Diffusion coefficient of a generalized exclusion process with up to 3 particles a site

Each site of an infinite chain holds 0 to 3 particles. Strings of adjacent sites change at these rates:
10 ⇌ 01: 1 both ways
11 ⇌ 02: 3 both ways
12 ⇌ 03: 2 forward, 1 back
20 ⇌ 11: 3 both ways
21 ⇌ 12: 1 both ways
22 ⇌ 13: 8 forward, 4 back
30 ⇌ 21: 1 forward, 2 back
31 ⇌ 22: 4 forward, 8 back
32 ⇌ 23: 3 both ways
In equilibrium the sites are independent, and 0, 1, 2, 3 have probabilities 1/23, 2/23, 4/23, 16/23. Particles are conserved, so there is no gap: if nothing else is conserved, hydrodynamics predicts that a wave of small wave number k relaxes at the rate Dk². Bound the Green–Kubo coefficient D.

Bounds are rounded outwards (lower ones down, upper ones up). Percentages come from the printed bounds, and the one after “at least” is rounded down.

The density is 58/23, and the particle number's variance per site is χ = 362/529. By the Varadhan–Spohn formula, Dχ is the infimum of ΣPc(d + δG)². The sum is over the forward moves, of probability P, rate c and particle displacement d, and δG is the change in any weighted count G of local patterns. G = 0 gives Dχ ≤ (2/529) + (4/529)(3) + (8/529)(2) + (4/529)(3) + (8/529) + (16/529)(8) + (16/529) + (32/529)(4) + (64/529)(3) = 514/529, so D ≤ 257/181.

Upper bounds. Let N count a pattern, with * for any site. Scaling one count optimally removes b²/A, where b = ΣPc·d·δG and A = ΣPc·δG². For G = N(13) − N(31), the flux Pc, in units of 1/279841, splits by (d, δG) as (1, −2): 2816, (1, −1): 29248, (1, 0): 187810, (1, 1): 51520, (1, 2): 512. The distinct gains from a pattern of up to 2 sites that contains no 0, alone or less its mirror image:
G | b | A | D ≤
N(12) | −280/12167 | 0.1689 | 1.416
N(13) | 384/12167 | 0.5569 | 1.418
N(23) | 64/12167 | 0.5079 | 1.420
N(12) − N(21) | −560/12167 | 0.3176 | 1.411
N(13) − N(31) | 768/12167 | 0.3362 | 1.403
N(23) − N(32) | 128/12167 | 0.3989 | 1.420
Together, N(13) − N(31) and N(23) − N(32) have A = [[94080/279841,−86912/279841], [−86912/279841,111616/279841]] and b = (768/12167, 128/12167). The weights −A⁻¹b = (−0.756, −0.615) remove b·A⁻¹b, and give D ≤ 1.341.

Lower bounds. Take other reversible rates a, of either sign, on the same moves, such that forward minus backward rates in a window equal h(window less its last site) − h(window less its first). Then ΣPa·δG = 0 for every G, and Cauchy–Schwarz gives Dχ ≥ (ΣPad)²/Σ(Pa²/c).
With each rule padded to 2 sites, take a = −2 for 10→01, −2 for 11→02, 2 for 12→03, −2 for 20→11, 2 for 21→12, 6 for 22→13, 1 for 30→21, 3 for 31→22, 3 for 32→23. Then h = −2[1] − 2[2] + [3], where brackets test a pattern. So Dχ ≥ (412/529)²/(1256/1587), and D ≥ 1.119.

Optimizing over all patterns, or all such rates, within a window:
sites | independent choices of a | D ≥ | D ≤ | seconds
2 | 3 | 1.122 | 1.341 | <0.01
3 | 3 | 1.122 | 1.328 | 0.1
4 | 24 | 1.293 | 1.325 | 1
5 | 78 | 1.299 | – | 1

So 1.299 ≤ D ≤ 1.325, a width of 2.0% of the upper bound. The uncorrelated estimate G = 0 is too high by at least 7.1%. With the same rates at other densities (a on 4 sites, G on 3):
density | bound from G = 0 | D ≥ | D ≤
282/943 | 0.9489 | 0.8762 | 0.8837
90/73 | 0.8839 | 0.6699 | 0.7243
1374/475 | 2.277 | 2.257 | 2.262
35658/12007 | 2.758 | 2.756 | 2.757